Quantum bond vibrations in a C₁₄H₁₂⁻ skeleton with one six-membered ring and one seven-membered ring

In a Su–Schrieffer–Heeger model without Coulomb terms, 15 π electrons in all, each of spin ½, move on 14 carbon atoms, bonded along 1–2–3–4–5–6–7–8–9–10–11–12–13–14–9, 4–10. The one-electron matrix h has −t on each of the 15 bonds, and each t is the coordinate of its own untruncated oscillator, with the potential (t − 1)²/κ and the quantum ω. In units of an unstrained bond's hopping, κ = 0.4 and ω = 0.05. Enclose the ground energy E, counted from the free oscillators' zero-point energy.

Bounds are rounded outwards (lower ones down, upper ones up), and both terms of a bond's energy are rounded so as to lower it. The tables' gaps come from the printed numbers.

At t = 1, det(x + h) = (x² − x − 1)(x¹² + x¹¹ − 13x¹⁰ − 12x⁹ + 61x⁸ + 49x⁷ − 131x⁶ − 84x⁵ + 133x⁴ + 59x³ − 55x² − 12x + 4). The occupied Hückel levels are −2.354, −1.804, −1.618, −1.263, −1.148, −0.823, −0.202, 0.396, the last singly, which before rounding give −18.027. A Lewis structure that doubles 1–2, 3–4, 5–6, 7–8, 9–14, 10–11, at t = 1.4, gives E ≤ −6·2.4 = −14.4.

At any geometry the electrons' energy is at least −tr|X| + μ, with X = h − μ, and tr|X| ≤ tr(A + XA⁻¹X)/2 for every matrix A > 0. That is quadratic in the t's, so H lies above a set of softened harmonic oscillators. For μ = 0 and a diagonal A, each atom adds −A/2. A bond gains −ct², with c the mean of 1/A on its two atoms, and its ground energy is −c/(1 − κc) + (ω/2)(√(1 − κc) − 1).
A = 1.9, as in McClelland's bound, gives E ≥ −14·0.95 − 15(0.6667 + 0.0028) = −23.3425. Better, take A = 1.4 on the one atom with one bond, 1.8 on the ten atoms with two bonds and 2.2 on the three atoms with three bonds:
one bond of type 1–2: c = 40/63, 1 − κc = 47/63, energy −0.8511 − 0.0035
seven bonds of type 2–2: c = 5/9, 1 − κc = 7/9, energy −0.7143 − 0.003
five bonds of type 2–3: c = 50/99, 1 − κc = 79/99, energy −0.633 − 0.0027
two bonds of type 3–3: c = 5/11, 1 − κc = 9/11, energy −0.5556 − 0.0024
So E ≥ −(1·1.4 + 10·1.8 + 3·2.2)/2 − 1·0.8546 − 7·0.7173 − 5·0.6357 − 2·0.558 = −23.1702.

From above, relaxing the bonds to t = 1 + κp, with p the bond order, moves the levels to −2.88, −2.25, −2.02, −1.58, −1.42, −1.05, −0.29, 0.50, at an elastic cost of 2.233. From the unrounded levels, that determinant gives E ≤ −20.252, and mixing in states with one phonon and one electron–hole pair gives E ≤ −20.272 (30 ms). The tables give upper minus lower bound relative to the upper bound's gain over Hückel, here 2.245. The choice A = |X|, with μ at the Fermi level, makes the inequality exact at one geometry, but here μ lies on the half-filled level, so |X| is singular. The first two rows are worked above, and the last bound is a separate certificate with a full matrix A.
A | E ≥ | gap
a number | −23.3425 | 137%
by number of bonds | −23.1702 | 129%
optimized (20 ms) | −20.441 | 7.5%

The optimized A leaves frequencies of 0.29, 0.45, 0.54, 0.58, 0.64, 0.66, 0.69, 0.74, 0.80, 0.80, 0.83, 0.85, 0.86, 0.87, 0.89 times ω. Against the determinant it loses 0.189, 40% of that in the potential's minimum and 60% in zero-point energy, while the phonon admixture gains 0.020. Uncertified:
bonds | relaxed t | mean t in the lower bound
1–2 | 1.33 | 1.33
2–3 | 1.21 | 1.21
3–4, 5–6, 11–12 | 1.25 | 1.25
4–5 | 1.23 | 1.22
4–10 | 1.13 | 1.14
6–7, 9–14 | 1.24 | 1.24
7–8 | 1.27 | 1.27
8–9 | 1.19 | 1.19
9–10 | 1.22 | 1.21
10–11, 12–13 | 1.27 | 1.26
13–14 | 1.26 | 1.27

one change | range of relaxed t | E ≥, optimized A | E ≤ | gap
ω = 0.03 | as above | −20.394 | −20.264 | 5.8%
ω = 0.3 | as above | −20.886 | −20.350 | 23%
ω = 0.5 | as above | −21.178 | −20.399 | 33%
ω = 1 | as above | −21.822 | −20.494 | 54%
κ = 0.1 | 1.04 to 1.08 | −18.654 | −18.588 | 12%
κ = 0.2 | 1.07 to 1.16 | −19.252 | −19.149 | 9.2%
κ = 0.3 | 1.10 to 1.25 | −19.847 | −19.710 | 8.1%
κ = 1.2 | 1.33 to 2.05 | −25.266 | −24.786 | 7.1%
κ = 1.5 | 1.38 to 2.34 | −27.119 | −26.489 | 7.4%